Raising a lower bound with T1 and T2 operators, a few at a time: 6 electrons in 6 orbitals of AlB at 4.25 Å

AlB, with its nuclei 4.25 Å apart along z. We keep 6 electrons in 6 atom-centred combinations of RHF/cc-pVDZ orbitals, and freeze the other 12. They are 1 = s(B), 2 = s(Al), 3 = px(Al), 4 = px(B), 5 = pz(B), 6 = pz(Al).

Let a_p and b_p remove an up and a down electron from orbital p, and E_pq = a_p†a_q + b_p†b_q. Then H = Σ h_pq E_pq + ½ Σ (pq|rs) (E_pq E_rs − δ_qr E_ps) is defined by these rounded integrals, with h_pq = h_qp and (pq|rs) = (qp|rs) = (rs|pq). Any others are set to zero. That can drop small repulsion integrals. With that and the rounding, this H is only a model of the active space. Energies are in millihartree.
h11 = −1722, h22 = −1391, h33 = −1111, h44 = −1433, h55 = −1501, h66 = −1164, h12 = 1, h15 = 51, h16 = −16, h25 = 2, h26 = −76, h34 = 29, h56 = 16
(11|11) = 461, (11|22) = 124, (11|33) = 124, (11|44) = 424, (11|55) = 456, (11|66) = 133, (22|22) = 356, (22|33) = 303, (22|44) = 123, (22|55) = 127, (22|66) = 318, (33|33) = 289, (33|44) = 124, (33|55) = 126, (33|66) = 268, (44|44) = 421, (44|55) = 405, (44|66) = 131, (55|55) = 485, (55|66) = 137, (66|66) = 314
(14|14) = 88, (15|15) = 96, (23|23) = 63, (26|26) = 68, (34|34) = 2, (36|36) = 17, (45|45) = 23
(11|15) = −2, (11|16) = 3, (11|25) = 5, (11|26) = 24, (11|34) = −12, (11|56) = 3, (22|12) = −2, (22|15) = −17, (22|16) = −7, (22|34) = −9, (22|56) = 2, (33|12) = −2, (33|15) = −16, (33|16) = −5, (33|26) = 3, (33|34) = −7, (44|15) = −2, (44|16) = 3, (44|25) = 4, (44|26) = 22, (44|34) = −11, (44|56) = 2, (55|16) = 4, (55|25) = 6, (55|26) = 25, (55|34) = −11, (55|56) = 4, (66|15) = −21, (66|16) = −6, (66|26) = 3, (66|34) = −6
(12|15) = 2, (12|26) = −3, (13|14) = −4, (14|23) = 4, (14|36) = 2, (15|16) = 2, (15|26) = −6, (15|56) = 4, (16|26) = 2, (23|24) = −4, (23|36) = 2, (23|46) = 2, (25|26) = 2, (26|34) = 2, (26|56) = −3

E₀ is the lowest energy of this finite-basis H for 6 electrons with total spin 0. ⟨H⟩ is linear in the moments γ_pq = ⟨E_pq⟩ and Γ(pq|rs) = ⟨E_pq E_rs⟩ − δ_qr γ_ps, the spin-free one- and two-electron reduced density matrices (RDMs). As H is real, we can take the state to be real, with γ_pq = γ_qp and Γ(pq|rs) = Γ(rs|pq) = Γ(qp|sr). Minimizing ⟨H⟩ over all values of the moments that meet a chosen set of necessary conditions is a semidefinite program, and gives a lower bound (the variational 2-RDM method, or bootstrap).

Our operators are the excitations E_pq, the triplet excitations M_pq = √6 b_p†a_q, the singlet pairs S_pq = b_q a_p + b_p a_q, the triplet pairs T_pq = √6 a_q a_p, the hole pairs S† and T†, and c_p = √2 a_p and c†. The square roots only clear fractions. Averaging a state over all directions of its spin leaves γ and Γ unchanged, so we always do so, for trial states too. Then γ and Γ determine the averages of our operators' products, through ⟨a_p†a_q⟩ = γ_pq/2, ⟨a_p†b_r†b_s a_q⟩ = [2Γ(pq|rs) + Γ(ps|rq)]/6 and ⟨a_p†a_r†a_s a_q⟩ = [Γ(pq|rs) − Γ(ps|rq)]/6, and the same with a and b exchanged.

The N-representability conditions that we impose are:
- Sum rules, two for the number of electrons and one for the total spin: Σ γ_pp = 6, Σ_r Γ(pq|rr) = 5γ_pq and Σ_r Γ(pr|rq) = −γ_pq.
- The square O†O has ⟨O†O⟩ ≥ 0 for every real combination O of the operators in a chosen basis, so that their moment matrix ⟨A†B⟩ is positive semidefinite. It has a block for each type of operator, and the constant 1 counts as type E. Complete blocks give the P (S, T), Q (S†, T†) and G (E, M) conditions.

For a cubic operator O, the three-body terms cancel in the anticommutator {O†, O} = O†O + OO†, which we take as its square. So ⟨{O†, O}⟩ ≥ 0 is one more condition on the same moments (Erdahl). Cubic operators in the basis get blocks of their own, with entries ⟨{A†, B}⟩. The blocks Ec and Ma hold the products E_pq c_r (spin 1/2) and M_pq a_r (spin 3/2), and if complete they give the T2 condition. Sc and Ta hold S_pq c_r (spin 1/2) and T_pq a_r (spin 3/2), and give T1. Not all are independent, as S_pq c_r + S_qr c_p + S_rp c_q = 0. As in the T2′ condition, block Ec can also take linear operators L′ and L″, through ⟨(O + L′)†(O + L′) + (O + L″)(O + L″)†⟩ ≥ 0.

This H is small enough to diagonalize, so we do that first. To make a trial state, we take the main kets of the exact lowest state, and optimize and round their amplitudes. This trial state, which we don't normalize, gives an upper bound. In its kets, pq creates the singlet pair a_p†b_q† + a_q†b_p†, and pp creates a_p†b_p†.
ψ = 100|11 22 46⟩ − 84|11 22 35⟩ − 19|11 22 45⟩ − 18|22 46 55⟩ − 14|11 33 46⟩ + 14|22 35 44⟩ + 12|11 22 36⟩ + 12|11 35 66⟩ − 5|11 25 46⟩ − 5|16 22 35⟩ − 4|14 22 66⟩ − 3|11 23 55⟩ − 3|16 22 45⟩ + 3|33 46 55⟩ − 2|11 24 66⟩ − 2|11 25 36⟩ + 2|11 33 45⟩ + 2|11 45 66⟩ − 2|22 36 44⟩ − 2|22 36 55⟩ − 2|35 44 66⟩ + |13 26 55⟩ + |15 22 46⟩ − |15 24 66⟩
Its energy is U ≈ −5574.144. The orbitals hold 1.94, 1.96, 0.43, 0.61, 0.46 and 0.60 electrons. By the gap we mean U minus the lower bound, and by a gain or loss a rise or fall of the lower bound. We also use E₀ to judge our progress and decide when to stop.

We start with every linear and quadratic operator in the basis. The bound is then −5588.02.

At each step we look for single operators or small groups that would rule out the current minimizer, and shortlist them, mainly by cheap estimates that use ψ. We try each candidate by solving again, and keep the one that raises the bound most per operator. Those that we show or work through are picked afterwards: the winner, and a sample that favours large gains and violations. Choices are made before rounding, and ties or very near ties are broken arbitrarily. Gains, losses and computed bounds follow from the rounded gaps, so a very small gain or loss shows as zero. Moments, matrix entries, weights and other diagnostics are each rounded from unrounded values, so they can disagree in the last digits, or show as zero when small. Numbers are computed in floating point unless they are called proved. Proved bounds are rounded outwards, and the windows between them come from the printed numbers. By the minimizer we mean the optimal moments, taken near their analytic centre if they aren't unique.

The dual solution is a certificate: it writes ⟨H⟩ as the bound plus nonnegative terms, such as weighted squares. A term's slack is its value in ψ, so the slacks add up to the gap and show where the bound, or ψ, falls short. In a tight certificate, an operator's square can therefore have a large weight only if the operator nearly annihilates ψ. A certificate's split into squares isn't unique, so squares that we quote in different places can come from different splits.

Step 1. The gap is 13.88. We try 27 candidates, and show 5.
Slack in each block or other part of the certificate, leaving out any that rounds to zero: E 4.2, M 1.2, S 2.3, S† 5.4, T 0.8.
Terms with most slack, taking at most one from each block: the square of S22† − 0.52 S11† + 0.23 S66† + 0.21 S33† + … with weight 49 has 1.7; the square of E14 + 0.4 E23 + 0.17 E41 − 0.17 E24 + … with weight 25 has 1.3; the square of S36 − 0.26 S45 + 0.13 S35 − 0.08 S46 + … with weight 24 has 0.6.
The off-diagonal moments that lower the minimizer's energy most, relative to ψ, are Γ(15|51) = −0.51 (−0.41 in ψ; coefficient 96 in ⟨H⟩, counting every term with this moment), Γ(14|14) = −0.21 (−0.13 in ψ; coefficient 88 in ⟨H⟩) and Γ(26|26) = −0.21 (−0.12 in ψ; coefficient 68 in ⟨H⟩).
Gains from some candidates: E15c2 → 0.00; S14c3 → 0.00; S33c2 → 0.39; S36c2 → 0.42; S66c2 → 0.44.
A larger group can help where its members can't. So when progress is slow, we may also add many of a block's operators at once, and repeatedly drop those that the certificate needs least. Of the groups along the way that are small enough for one step (never over 14) and keep over 15% of the gain that the pruning starts with, we take the one that gains most per operator. Blocks that are hardly violated or lack fewer than four operators are left out. A dash means that the operators added gain too little to be worth pruning, or that pruning left no such group. In blocks Ec, Ma and Sc the pruning starts from only 64 of the missing operators.
block | lowest eigenvalue if complete | missing operators | gain from all | group left by pruning | its gain | per operator
Ec | −0.26 | 228 | 11.17 | E11c4, E14c1 | 0.89 | 0.45
Ma | −0.23 | 90 | 8.68 | M11a6, M23a5, M43a4, M53a5, M63a6 | 0.58 | 0.12
Sc | −0.26 | 90 | 9.71 | S15c6, S33c2, S55c1, S56c2, S66c2 | 1.50 | 0.30
Ta | −0.17 | 20 | 0.85 | – | – | –
We keep E11c4 and E14c1.

Step 2. The gap is 12.99. We try 30 candidates, and show 11.
(a) The minimizer has γ33 = 0.52 (0.43 in ψ). For A = S33c2,
⟨{A†, A}⟩ = 8 − 4γ22 − 8γ33 + 4Γ(22|33) + 4Γ(33|33) = −0.08
So O = A has ⟨{O†, O}⟩ = −0.080, against 0.014 in ψ.
Adding S33c2 gains 0.35.
(b) The minimizer has γ33 = 0.52 (0.43 in ψ) and Γ(22|66) = 0.94 (1.14 in ψ). For A = S33c2 and B = S66c2,
⟨{A†, A}⟩ = 8 − 4γ22 − 8γ33 + 4Γ(22|33) + 4Γ(33|33) = −0.08
⟨{A†, B}⟩ = 4Γ(36|36) = 0.09, ⟨{B†, B}⟩ = 8 − 4γ22 − 8γ66 + 4Γ(22|66) + 4Γ(66|66) = −0.07
So O = A − 0.9B has ⟨{O†, O}⟩ = −0.30, against 0.020 in ψ.
Adding S33c2 and S66c2 gains 0.52, and separately they gain 0.35 and 0.17.
(c) The minimizer has Γ(11|44) = 0.84 (1.14 in ψ). For A = E14c1, B = E11c4 and C = E14c6,
⟨{A†, A}⟩ = 2γ11 − Γ(11|11) + Γ(11|44) + 2Γ(14|41) = 1.886
⟨{A†, B}⟩ = −γ11 − Γ(11|11) = −3.772, ⟨{B†, B}⟩ = 2γ11 + 2Γ(11|11) = 7.544
⟨{A†, C}⟩ = −Γ(11|16) + Γ(16|44) = −0.13, ⟨{B†, C}⟩ = −Γ(11|16) + Γ(14|46) = −0.15, ⟨{C†, C}⟩ = 2γ11 − Γ(11|66) + 2Γ(14|41) + Γ(44|66) = 2.46
So O = A + 0.5B + 0.1C has ⟨{O†, O}⟩ = −0.016, against 0.010 in ψ.
Adding E14c6 gains 0.42.
Gains from other candidates: E51c4 → 0.05; M11a6 → 0.13; S26c5, S33c2 and S66c2 → 1.02; S36c2 → 0.32; S66c1 → 0.02; T13a4 → 0.15; T13a5 and T14a6 → 0.45; T25a6 → 0.15.
We keep E14c6, which takes two electrons from px(B) and pz(Al) and puts one into s(B).

In tables, O combines the new operators, and perhaps some already in the basis, so that its square has a negative average at the minimizer.

Step 3. The gap is 12.57. We try 48 candidates, and show 9.
The minimizer has Γ(11|44) = 0.80 (1.14 in ψ) and Γ(24|42) = −0.41 (−0.60 in ψ; coefficient 0 in ⟨H⟩). For A = M21a4, B = M64a5 and C = M61a3,
⟨{A†, A}⟩ = 3γ22 − 2Γ(11|22) + Γ(11|44) − Γ(12|21) − Γ(14|41) − 2Γ(22|44) − Γ(24|42) = −0.03
⟨{A†, B}⟩ = Γ(12|65) + 2Γ(15|62) = −0.04, ⟨{B†, B}⟩ = 3γ66 + Γ(44|55) − 2Γ(44|66) − Γ(45|54) − Γ(46|64) − 2Γ(55|66) − Γ(56|65) = 0.01
⟨{A†, C}⟩ = −Γ(24|36) − 2Γ(26|34) = 0.15, ⟨{B†, C}⟩ = Γ(14|35) − Γ(15|34) = 0.07, ⟨{C†, C}⟩ = 3γ66 + Γ(11|33) − 2Γ(11|66) − Γ(13|31) − Γ(16|61) − 2Γ(33|66) − Γ(36|63) = 1.40
So O = A + 0.6B − 0.1C has ⟨{O†, O}⟩ = −0.10, against 0.13 in ψ.
Adding M21a4, M61a3 and M64a5 gains 0.11, and separately they gain 0.01, 0.00 and 0.00.
Other candidates:
add | O | ⟨{O†, O}⟩ | in ψ | gain
E32c1 | E14c1 + 0.5 E11c4 + 0.06 E14c6 + 0.06 E32c1 | −0.0091 | 0.015 | 0.15
M22a5 | M22a5 | −0.035 | 0.0027 | 0.08
S23c6, S25c4 | S23c6 + 0.5 S25c4 | −0.082 | 0.035 | 0.28
S33c2 | S33c2 | −0.079 | 0.014 | 0.33
S36c2 | S36c2 | −0.060 | 0.040 | 0.31
S55c2 | S55c2 | −0.092 | 0.23 | 0.02
T13a4 | T13a4 | −0.090 | 0.092 | 0.20
T23a5, T24a6 | T23a5 + 0.7 T24a6 | −0.18 | 0.005 | 0.49
We keep S33c2, which takes three electrons from s(Al) and px(Al).

Step 4. The gap is 12.24. We try 30 candidates, and show 10.
The minimizer has Γ(36|63) = −0.10 (−0.01 in ψ; coefficient 17 in ⟨H⟩) and Γ(22|66) = 1.01 (1.14 in ψ). For A = S36c2,
⟨{A†, A}⟩ = 4 − 2γ22 − 2γ33 − 2γ66 + Γ(22|33) + Γ(22|66) + 2Γ(33|66) + 2Γ(36|63) = −0.065
So O = A has ⟨{O†, O}⟩ = −0.065, against 0.040 in ψ.
Adding S36c2 gains 0.39.
Other candidates:
add | O | ⟨{O†, O}⟩ | in ψ | gain
E23c1 | E14c1 − 0.7 E23c1 + 0.5 E11c4 | −0.026 | 0.084 | 0.14
E32c1 | E14c1 + 0.5 E11c4 + 0.06 E14c6 + 0.04 E32c1 | −0.0053 | 0.0093 | 0.10
M22a4 | M22a4 | −0.024 | 0.011 | 0.04
M22a5 | M22a5 | −0.037 | 0.0027 | 0.09
S23c4 | S33c2 + 0.9 S23c4 | −0.075 | 0.055 | 0.08
S55c2 | S55c2 | −0.093 | 0.23 | 0.04
T13a4 | T13a4 | −0.092 | 0.092 | 0.21
T13a5, T14a6 | T14a6 + 0.7 T13a5 | −0.18 | 0.005 | 0.47
T23a5, T24a6 | T23a5 + 0.7 T24a6 | −0.18 | 0.005 | 0.47
We keep S36c2, which takes three electrons from s(Al), px(Al) and pz(Al).

Step 5. The gap is 11.85. We try 29 candidates, and show 9.
(a) The minimizer has γ33 = 0.53 (0.43 in ψ) and Γ(22|66) = 0.95 (1.14 in ψ). For A = S36c2 and B = S23c5,
⟨{A†, A}⟩ = 4 − 2γ22 − 2γ33 − 2γ66 + Γ(22|33) + Γ(22|66) + 2Γ(33|66) + 2Γ(36|63) = 0
⟨{A†, B}⟩ = γ56 + Γ(25|62) − Γ(33|56) − Γ(35|63) = 0.18, ⟨{B†, B}⟩ = 4 − 2γ22 − 2γ33 − 2γ55 + 2Γ(22|33) + Γ(22|55) + 2Γ(23|32) + Γ(33|55) = 0.40
So O = A − 0.4B has ⟨{O†, O}⟩ = −0.080, against 0.016 in ψ.
Adding S23c5 gains 0.63.
(b) The minimizer has γ55 = 0.64 (0.46 in ψ) and Γ(56|65) = 0.16 (−0.03 in ψ; coefficient 0 in ⟨H⟩). For A = T25a6,
⟨{A†, A}⟩ = 6 − 3γ22 − 3γ55 − 3γ66 + Γ(22|55) + Γ(22|66) − Γ(25|52) − Γ(26|62) + Γ(55|66) − Γ(56|65) = −0.09
So O = A has ⟨{O†, O}⟩ = −0.090, against 0.092 in ψ.
Adding T25a6 gains 0.22.
(c) The minimizer has γ55 = 0.64 (0.46 in ψ) and Γ(11|44) = 0.80 (1.14 in ψ). For A = T14a6 and B = T13a5,
⟨{A†, A}⟩ = 6 − 3γ11 − 3γ44 − 3γ66 + Γ(11|44) + Γ(11|66) − Γ(14|41) − Γ(16|61) + Γ(44|66) − Γ(46|64) = 0.01
⟨{A†, B}⟩ = Γ(34|56) − Γ(36|54) = −0.16, ⟨{B†, B}⟩ = 6 − 3γ11 − 3γ33 − 3γ55 + Γ(11|33) + Γ(11|55) − Γ(13|31) − Γ(15|51) + Γ(33|55) − Γ(35|53) = 0.10
So O = A + 0.8B has ⟨{O†, O}⟩ = −0.18, against 0.006 in ψ.
Adding T13a5 and T14a6 gains 0.47, though neither helps alone.
Gains from other candidates: E41c6 → 0.12; M22a5 → 0.11; S35c2 → 0.58; S45c2 → 0.37; S46c3 → 0.10; S66c2 → 0.30.
We keep S23c5, which takes three electrons from s(Al), px(Al) and pz(B). To see why S36c2 and S23c5 go together, note that S36c2|11 22 36⟩ = −2 S23c5|11 22 35⟩. These kets have amplitudes 12 and −84 in ψ, so they cancel in S36c2 − 0.29 S23c5. Its square averages to 0.010 in ψ, against 0.040 for S36c2 alone. The new certificate has S23c5 in the square of S36c2 − 0.22 S23c5, with weight 14.

Step 6. The gap is 11.22. We try 50 candidates, and show 4.
Gains from some candidates: M22a5 → 0.11; S14c6, S15c4 and S16c3 → 0.62; T13a4 → 0.18; T25a6 → 0.18.
We again add many operators at once and prune them. In blocks Ec, Ma and Sc the pruning starts from only 64 of the missing operators.
block | lowest eigenvalue if complete | missing operators | gain from all | group left by pruning | its gain | per operator
Ec | −0.26 | 225 | 9.09 | E11c5, E15c1, E22c3, E23c2 | 0.88 | 0.22
Ma | −0.22 | 90 | 6.72 | M11a3, M53a6, M54a5, M63a6, M64a5 | 0.45 | 0.090
Sc | −0.24 | 87 | 7.05 | S23c4, S26c5, S55c2, S66c2 | 0.93 | 0.23
Ta | −0.13 | 20 | 0.88 | T13a4, T23a4 | 0.44 | 0.22
We keep S23c4, S26c5, S55c2 and S66c2.
Along the way we also measured S26c5, S55c2 and S66c2 together, which would have gained 0.76. That is more per operator than our choice, but we passed them over for gaining too little in all.

Step 7. The gap is 10.29. We try 50 candidates, and show 9.
Terms with most slack: the square of E26 + 0.64 E55 + 0.62 E11 − 1.85 + … with weight 29 has 1.1; the square of S22† − 0.7 S11† + 0.2 S66† + 0.19 S33† + … with weight 48 has 0.8.
The minimizer has Γ(11|44) = 0.76 (1.14 in ψ) and Γ(15|51) = −0.62 (−0.41 in ψ; coefficient 96 in ⟨H⟩). For A = S15c4, B = S14c6 and C = S16c3,
⟨{A†, A}⟩ = 4 − 2γ11 − 2γ44 − 2γ55 + Γ(11|44) + 2Γ(11|55) + 2Γ(15|51) + Γ(44|55) = −0.03
⟨{A†, B}⟩ = γ56 − Γ(11|56) − Γ(15|61) + Γ(45|64) = −0.13, ⟨{B†, B}⟩ = 4 − 2γ11 − 2γ44 − 2γ66 + 2Γ(11|44) + Γ(11|66) + 2Γ(14|41) + Γ(44|66) = 0.30
⟨{A†, C}⟩ = Γ(34|65) = 0.05, ⟨{B†, C}⟩ = γ34 − Γ(11|34) − Γ(13|41) + Γ(36|64) = 0.02, ⟨{C†, C}⟩ = 4 − 2γ11 − 2γ33 − 2γ66 + Γ(11|33) + 2Γ(11|66) + 2Γ(16|61) + Γ(33|66) = 0.13
So O = A + 0.3B − 0.3C has ⟨{O†, O}⟩ = −0.10, against 0.023 in ψ.
Adding S14c6, S15c4 and S16c3 gains 0.69, and separately they gain 0.00, 0.10 and 0.01.
Other candidates:
add | O | ⟨{O†, O}⟩ | in ψ | gain
E32c1 | E14c1 + 0.5 E11c4 + 0.06 E14c6 + 0.05 E32c1 | −0.0075 | 0.012 | 0.14
E41c6 | E14c1 + 0.5 E11c4 + 0.1 E14c6 + 0.1 E41c6 | −0.0086 | 0.013 | 0.14
S14c6, S15c4 | S15c4 + 0.3 S14c6 | −0.074 | 0.018 | 0.49
S24c3 | S23c4 − 0.8 S24c3 | −0.16 | 0.11 | 0.21
S26c1 | S66c2 − 0.9 S33c2 − 0.4 S26c5 + 0.2 S26c1 | −0.049 | 0.053 | 0.11
S26c3 | S26c3 | −0.012 | 0.015 | 0.23
S44c2 | S55c2 − 0.9 S26c5 − 0.7 S44c2 | −0.10 | 0.35 | 0.17
T23a5, T24a6 | T23a5 + 0.7 T24a6 | −0.12 | 0.005 | 0.26
We keep S14c6 and S15c4. Note that S15c4|11 22 45⟩ = S14c6|11 22 46⟩. These kets have amplitudes −19 and 100 in ψ, so they cancel in S15c4 + 0.19 S14c6. Its square averages to 0.010 in ψ, against 0.029 for S15c4 alone. The new certificate has S14c6 in the square of S36c2 − 0.93 S15c4 − 0.28 S23c5 − 0.2 S14c6, with weight 16, and its cross terms with S14c6 supply 6.1 of the coefficient 32 of γ56 in ⟨H⟩.

Step 8. The gap is 9.80. We try 30 candidates, and show 8.
The minimizer has γ33 = 0.50 (0.43 in ψ) and Γ(22|66) = 1.02 (1.14 in ψ). For A = S36c2 and B = S46c2,
⟨{A†, A}⟩ = 4 − 2γ22 − 2γ33 − 2γ66 + Γ(22|33) + Γ(22|66) + 2Γ(33|66) + 2Γ(36|63) = 0.026
⟨{A†, B}⟩ = −2γ34 + Γ(22|34) + 2Γ(34|66) + 2Γ(36|64) = 0.32, ⟨{B†, B}⟩ = 4 − 2γ22 − 2γ44 − 2γ66 + Γ(22|44) + Γ(22|66) + 2Γ(44|66) + 2Γ(46|64) = 1.39
So O = A − 0.2B has ⟨{O†, O}⟩ = −0.046, against 0.023 in ψ.
Adding S46c2 gains 0.22.
Other candidates:
add | O | ⟨{O†, O}⟩ | in ψ | gain
E23c1 | E14c1 − 0.6 E23c1 + 0.5 E11c4 | −0.022 | 0.064 | 0.22
S16c3 | S15c4 − 0.5 S16c3 + 0.3 S14c6 | −0.046 | 0.039 | 0.20
S24c3 | S23c4 − 0.8 S24c3 | −0.16 | 0.11 | 0.23
S26c3 | S26c3 | −0.013 | 0.015 | 0.30
S26c4 | S36c2 + 0.4 S26c4 | −0.046 | 0.024 | 0.32
S44c2 | S44c2 − 0.9 S55c2 + 0.6 S26c5 | −0.15 | 0.36 | 0.18
T23a5, T24a6 | T23a5 + 0.9 T24a6 | −0.16 | 0.007 | 0.25
We keep S26c4, which takes three electrons from s(Al), px(B) and pz(Al). Note that S36c2|11 22 36⟩ = −2 S26c4|11 22 46⟩. These kets have amplitudes 12 and 100 in ψ, so they cancel in S36c2 + 0.24 S26c4. Its square averages to 0.0083 in ψ, against 0.040 for S36c2 alone. The new certificate has S26c4 in the square of S36c2 + 0.97 S15c4 + 0.24 S14c6 + 0.16 S26c4 + …, with weight 17, and its cross terms with S26c4 supply −5.3 of the coefficient −12 of Γ(34|66) in ⟨H⟩.

Step 9. The gap is 9.48. We try 30 candidates, and show 9.
The minimizer has Γ(22|66) = 1.00 (1.14 in ψ) and γ33 = 0.51 (0.43 in ψ). For A = S66c2, B = S33c2 and C = S16c2,
⟨{A†, A}⟩ = 8 − 4γ22 − 8γ66 + 4Γ(22|66) + 4Γ(66|66) = 0.02
⟨{A†, B}⟩ = 4Γ(36|36) = 0.007, ⟨{B†, B}⟩ = 8 − 4γ22 − 8γ33 + 4Γ(22|33) + 4Γ(33|33) = 0.01
⟨{A†, C}⟩ = −4γ16 + 2Γ(16|22) + 4Γ(16|66) = 0.22, ⟨{B†, C}⟩ = 4Γ(13|63) = −0.18, ⟨{C†, C}⟩ = 4 − 2γ11 − 2γ22 − 2γ66 + Γ(11|22) + 2Γ(11|66) + 2Γ(16|61) + Γ(22|66) = 1.04
So O = A − 0.9B − 0.4C has ⟨{O†, O}⟩ = −0.12, against 0.13 in ψ.
Adding S16c2 gains 0.09.
Other candidates:
add | O | ⟨{O†, O}⟩ | in ψ | gain
E54c1 | E14c1 + 0.5 E11c4 − 0.1 E54c1 + 0.06 E14c6 | −0.012 | 0.013 | 0.11
M22a5 | M22a5 | −0.033 | 0.0027 | 0.06
S23c6 | S23c6 | −0.019 | 0.016 | 0.40
S24c3 | S23c4 − 0.7 S24c3 | −0.094 | 0.094 | 0.12
S26c3 | S26c3 − 0.2 S26c4 | −0.028 | 0.011 | 0.40
S44c2 | S23c4 + 0.9 S44c2 − 0.8 S55c2 | −0.13 | 0.31 | 0.15
T15a6 | T15a6 | −0.063 | 0.061 | 0.10
T23a5, T24a6 | T23a5 + 0.9 T24a6 | −0.14 | 0.007 | 0.18
We keep S23c6, which takes three electrons from s(Al), px(Al) and pz(Al). The new certificate has S23c6 in the square of S23c6 + 0.52 S36c2 − 0.27 S15c4 − 0.07 S14c6 + …, with weight 25, and its cross terms with S23c6 supply 26 of the coefficient 68 of Γ(26|62) in ⟨H⟩.

Steps 10 to 28, showing only what we keep:
step | gap | add | O | ⟨{O†, O}⟩ | in ψ | gain
10 | 9.08 | E23c1 | E14c1 + 0.5 E11c4 − 0.5 E23c1 | −0.021 | 0.047 | 0.25
11 | 8.83 | S56c4 | S15c4 + 0.2 S14c6 + 0.1 S56c4 | −0.013 | 0.010 | 0.18
12 | 8.65 | S35c1 | S15c4 + 0.1 S35c1 + 0.07 S56c4 | −0.015 | 0.0063 | 0.32
13 | 8.33 | S66c4 | S23c6 + 0.1 S23c5 − 0.06 S66c4 | −0.011 | 0.0090 | 0.25
14 | 8.08 | S36c5 | S36c2 − 0.3 S23c5 − 0.1 S36c5 | −0.0069 | 0.0094 | 0.28
15 | 7.80 | S15c6, S44c1, S55c1 | S55c1 − 0.6 S44c1 − 0.4 S15c6 | −0.18 | 0.018 | 0.48
16 | 7.32 | S14c3 | S55c1 − 0.8 S14c3 − 0.6 S44c1 | −0.072 | 0.051 | 0.14
17 | 7.18 | S12c3 | S23c6 + 0.1 S12c3 − 0.1 S26c4 − 0.03 S66c4 | −0.0066 | 0.0083 | 0.18
18 | 7.00 | S26c1 | S33c2 − 0.8 S66c2 + 0.4 S26c5 − 0.2 S26c1 | −0.026 | 0.055 | 0.18
19 | 6.82 | S35c6 | S23c6 + 0.2 S23c5 − 0.06 S35c6 | −0.0038 | 0.0059 | 0.18
20 | 6.64 | S14c5 | S14c5 + 0.8 S15c4 + 0.2 S35c1 | −0.025 | 0.010 | 0.14
21 | 6.50 | S55c4 | S15c4 + 0.7 S14c5 + 0.3 S14c6 + 0.1 S55c4 | −0.016 | 0.017 | 0.21
22 | 6.29 | S13c5 | S14c5 − S15c4 − 0.7 S13c5 − 0.3 S35c1 − 0.1 S56c4 | −0.035 | 0.018 | 0.11
23 | 6.18 | S16c4 | S13c5 + 0.7 S14c6 − 0.5 S16c4 + 0.4 S35c1 + 0.1 S36c5 − 0.06 S66c4 | −0.025 | 0.020 | 0.13
24 | 6.05 | S25c4 | S36c2 + 0.7 S23c6 + 0.5 S25c4 + 0.3 S26c4 − 0.1 S36c5 | −0.018 | 0.042 | 0.16
25 | 5.89 | S24c3, S33c6, S46c3 | S23c4 − S24c3 + 0.1 S33c6 − 0.1 S46c3 | −0.12 | 0.16 | 0.33
26 | 5.56 | S13c2 | S23c6 + 0.2 S23c5 + 0.1 S12c3 + 0.1 S13c2 − 0.05 S35c6 | −0.0034 | 0.0038 | 0.11
27 | 5.45 | S45c6 | S14c5 + 0.2 S14c6 − 0.1 S25c4 − 0.07 S45c6 − 0.06 S56c4 + 0.03 S55c4 | −0.0017 | 0.0072 | 0.11
28 | 5.34 | S22c4 | S36c2 − 0.5 S23c6 − 0.2 S23c5 + 0.2 S26c4 − 0.1 S22c4 − 0.1 S36c5 | −0.010 | 0.033 | 0.09

At steps 2, 7, 16, 22 and 28 we also tried adding many operators at once and pruning them, but got no better small group. With 37 operators added, the bound is −5579.39 and the gap is 5.25. We stop here, after trying two more steps and undoing them, because they gain little per operator. The first one's best candidate, S12c4, would gain only 0.07. Adding many operators at once and pruning them gives no better small group.

Gains from completing one block: Ec → 4.06; Ma → 2.41; Sc → 1.14; Ta → 0.04.
Completing every cubic block would leave a gap of 1.008.

A cheaper search takes the candidate with the highest score per operator at each step, without trying the others. Let −v be the lowest eigenvalue that the candidate's block would have at the minimizer, and s the average in ψ of that eigenvector's square. To offset the factors √6, we divide the violations in blocks Ma and Ta by 1.5 before comparing them. From the same start, each score picks up to 13 operators, and stops sooner if it finds no candidate that fits. These are its picks, and the gap after each:
By the violation v: S66c2 → 13.44; S33c2 → 13.16; S26c5 → 12.57; S23c4 → 12.48; S24c3 → 12.34; S55c2 → 12.17; S11c2 → 12.09; S36c2 → 11.72; S35c2 → 11.04; S44c1, S55c1 and S56c1 → 10.82; S14c3 → 10.73.
By the relative violation v/(v + s): M11a6 → 13.49; M22a5 → 13.44; S66c2 → 13.13; S33c2 → 12.82; S56c2 → 12.34; S34c2 → 12.23; M22a4 → 11.35; M11a3 → 10.69; S33c5 → 10.60; M52a5 → 10.52; M33a5 → 10.41; M13a6 → 9.82; S55c1 → 9.78.
By their product v²/(v + s): S66c2 → 13.44; S33c2 → 13.16; S56c2 → 12.69; S23c4 → 12.58; T13a5 and T14a6 → 12.22; S36c2 → 11.80; S23c5 → 11.18; S44c1, S55c1 and S56c1 → 10.97; S14c3 → 10.88; S44c2 → 10.77.
The search above, which also added many operators at once and pruned them, left 9.48 after 13 operators.

The sum-of-squares certificate for the conditions that we chose, rounded to rational numbers and verified in exact arithmetic, proves E₀ ≥ −5579.40. These are some of its main squares:
weight | operator | slack
140 | E55 + 0.96 E44 + 0.93 E11 − 2.82 + … | 0.5
11 | M55 + M33 + 0.99 M66 + 0.97 M44 + … | 0.3
61 | S23c6 + 0.54 S36c2 + 0.34 S14c5 + 0.33 S15c4 + … | 0.1
33 | S15c4 − 0.29 S36c2 + 0.16 S13c5 + 0.12 S14c6 + … | 0.2
26 | E14c1 + 0.5 E11c4 − 0.15 E23c1 + 0.06 E14c6 | 0.2
25 | S36c2 − 0.51 S14c5 − 0.18 S23c5 − 0.14 S14c6 + … | 0.2
Note that S14c5|11 22 45⟩ = S14c6|11 22 46⟩. These kets have amplitudes −19 and 100 in ψ, so they cancel in S14c5 + 0.19 S14c6. Its square averages to 0.010 in ψ, against 0.029 for S14c5 alone.

With the trial state, we have proved −5579.40 ≤ E₀ ≤ −5574.14, a window of 5.26. Our earlier diagonalization gave E₀ ≈ −5574.48, so the lower bound is off by 4.92 and the upper by 0.34.